Local energies for the spin-1/2 XXZ model on a sawtooth ring of four triangles

The bonds ⟨ij⟩ are 1–2, 1–3, 1–7, 1–8, 2–3, 3–4, 3–5, 4–5, 5–6, 5–7, 6–7, 7–8. H = Σ J [Δ SᵢᶻSⱼᶻ − SᵢˣSⱼˣ − SᵢʸSⱼʸ], in the sector whose total Sᶻ is N below its maximum. Enclose the lowest eigenvalue E₀ for
  (a) N = 3; J = 4; Δ = 1
  (b) N = 3; J = 4; Δ = −1/2

Bounds are rounded outwards (lower ones down, upper ones up). Percentages come from the rounded numbers as printed.

(a) No off-diagonal element is positive, so by Perron–Frobenius some ground state is nonnegative and has every symmetry. Up to the site permutations (1 3 5 7)(2 4 6 8) and (1 3)(4 8)(5 7), the amplitudes (with their weights) are ψ₁ on ↓↓↓↑↑↑↑↑ (4), ψ₂ on ↓↓↑↓↑↑↑↑ (8), ψ₃ on ↓↓↑↑↓↑↑↑ (8), ψ₄ on ↓↓↑↑↑↓↑↑ (8), ψ₅ on ↓↓↑↑↑↑↓↑ (8), ψ₆ on ↓↓↑↑↑↑↑↓ (4), ψ₇ on ↓↑↓↑↓↑↑↑ (4), ψ₈ on ↓↑↓↑↑↓↑↑ (4), ψ₉ on ↓↑↑↓↑↓↑↑ (4), ψ₁₀ on ↑↓↑↓↑↓↑↑ (4). The weight w counts the configurations that share an amplitude. H is symmetric for the squared norm Σ wψ², and ⟨H⟩ = Σ wψ(Hψ)/Σ wψ². On the amplitudes, H acts as
  (Hψ)₁ = 4ψ₁ − 4ψ₂ − 4ψ₃
  (Hψ)₂ = −2ψ₁ − 2ψ₃ − 2ψ₅ − 2ψ₆ − 2ψ₉ − 2ψ₁₀
  (Hψ)₃ = −2ψ₁ − 2ψ₂ − 4ψ₃ − 2ψ₄ − 4ψ₅ − 2ψ₇ − 2ψ₈ − 2ψ₉
  (Hψ)₄ = −2ψ₃ − 4ψ₄ − 2ψ₅ − 2ψ₈ − 2ψ₁₀
  (Hψ)₅ = −2ψ₂ − 4ψ₃ − 2ψ₄ − 2ψ₆ − 2ψ₇
  (Hψ)₆ = −4ψ₂ − 4ψ₅ + 4ψ₆
  (Hψ)₇ = −4ψ₃ − 4ψ₅ − 8ψ₇ − 4ψ₈
  (Hψ)₈ = −4ψ₃ − 4ψ₄ − 4ψ₇ − 4ψ₈ − 4ψ₉
  (Hψ)₉ = −4ψ₂ − 4ψ₃ − 4ψ₈ − 4ψ₉ − 4ψ₁₀
  (Hψ)₁₀ = −4ψ₂ − 4ψ₄ − 4ψ₉
The row sums are −4, −12, −20, −12, −12, −4, −20, −20, −20, −12, so E₀ ≥ −20 (Gershgorin).

For any positive ψ, the lowest level is a weighted average of the entry-by-entry ratios Hψ/ψ, as the overlap of ψ with that nonnegative ground state shows. So the least ratio is a lower bound (Barta), while ⟨H⟩ is an upper bound. ψ = (2, 3, 5, 3, 3, 2, 6, 6, 6, 3) gives Hψ = (−24, −42, −84, −46, −48, −16, −104, −104, −92, −48), with ratios of about −12, −14, −16.8, −15.33, −16, −8, −17.33, −17.33, −15.33, −16. The least gives E₀ ≥ −52/3 ≥ −17.3334, and ⟨H⟩ = (−192 − 1008 − 3360 − 1104 − 1152 − 128 − 2496 − 2496 − 2208 − 576)/(16 + 72 + 200 + 72 + 72 + 16 + 144 + 144 + 144 + 36) = −3680/229 ≤ −16.0698.

ψ = (5, 7, 14, 8, 8, 3, 19, 18, 15, 8) gives Hψ = (−64, −106, −232, −128, −130, −48, −312, −296, −248, −120), with ratios of about −12.8, −15.14, −16.57, −16, −16.25, −16, −16.42, −16.44, −16.53, −15. The least gives E₀ ≥ −116/7 ≥ −16.5715, and ⟨H⟩ = (−1280 − 5936 − 25984 − 8192 − 8320 − 576 − 23712 − 21312 − 14880 − 3840)/(100 + 392 + 1568 + 512 + 512 + 36 + 1444 + 1296 + 900 + 256) ≤ −16.2531.

Hence −16.5715 ≤ E₀ ≤ −16.2531, a gap of 2.6% of the trial energy's depth below the best unsymmetrized configuration (at −4). Numerically (uncertified) E₀ ≈ −16.2774, so the lower bound has 92% of the slack.

(b) Now
  (Hψ)₁ = −2ψ₁ − 4ψ₂ − 4ψ₃
  (Hψ)₂ = −2ψ₁ − 2ψ₃ − 2ψ₅ − 2ψ₆ − 2ψ₉ − 2ψ₁₀
  (Hψ)₃ = −2ψ₁ − 2ψ₂ + 2ψ₃ − 2ψ₄ − 4ψ₅ − 2ψ₇ − 2ψ₈ − 2ψ₉
  (Hψ)₄ = −2ψ₃ − 4ψ₄ − 2ψ₅ − 2ψ₈ − 2ψ₁₀
  (Hψ)₅ = −2ψ₂ − 4ψ₃ − 2ψ₄ − 2ψ₆ − 2ψ₇
  (Hψ)₆ = −4ψ₂ − 4ψ₅ − 2ψ₆
  (Hψ)₇ = −4ψ₃ − 4ψ₅ − 2ψ₇ − 4ψ₈
  (Hψ)₈ = −4ψ₃ − 4ψ₄ − 4ψ₇ + 2ψ₈ − 4ψ₉
  (Hψ)₉ = −4ψ₂ − 4ψ₃ − 4ψ₈ + 2ψ₉ − 4ψ₁₀
  (Hψ)₁₀ = −4ψ₂ − 4ψ₄ − 4ψ₉
The row sums are −10, −12, −14, −12, −12, −10, −14, −14, −14, −12, so E₀ ≥ −14.

ψ = (4, 4, 5, 4, 4, 3, 5, 5, 5, 4) gives Hψ = (−44, −50, −60, −52, −52, −38, −66, −66, −62, −52), with ratios of about −11, −12.5, −12, −13, −13, −12.67, −13.2, −13.2, −12.4, −13. The least gives E₀ ≥ −66/5 = −13.2, and ⟨H⟩ = (−704 − 1600 − 2400 − 1664 − 1664 − 456 − 1320 − 1320 − 1240 − 832)/(64 + 128 + 200 + 128 + 128 + 36 + 100 + 100 + 100 + 64) = −1650/131 ≤ −12.5954.

ψ = (11, 13, 16, 14, 14, 10, 18, 18, 17, 14) gives Hψ = (−138, −164, −206, −180, −174, −128, −228, −224, −210, −176), with ratios of about −12.55, −12.62, −12.875, −12.86, −12.43, −12.8, −12.67, −12.44, −12.35, −12.57. The least gives E₀ ≥ −103/8 = −12.875, and ⟨H⟩ = (−6072 − 17056 − 26368 − 20160 − 19488 − 5120 − 16416 − 16128 − 14280 − 9856)/(484 + 1352 + 2048 + 1568 + 1568 + 400 + 1296 + 1296 + 1156 + 784) = −9434/747 ≤ −12.6291.

Hence −12.875 ≤ E₀ ≤ −12.6291, a gap of 2.3% of the trial energy's depth below the best unsymmetrized configuration (at −2). Numerically E₀ ≈ −12.6315, so the lower bound has over 99% of the slack.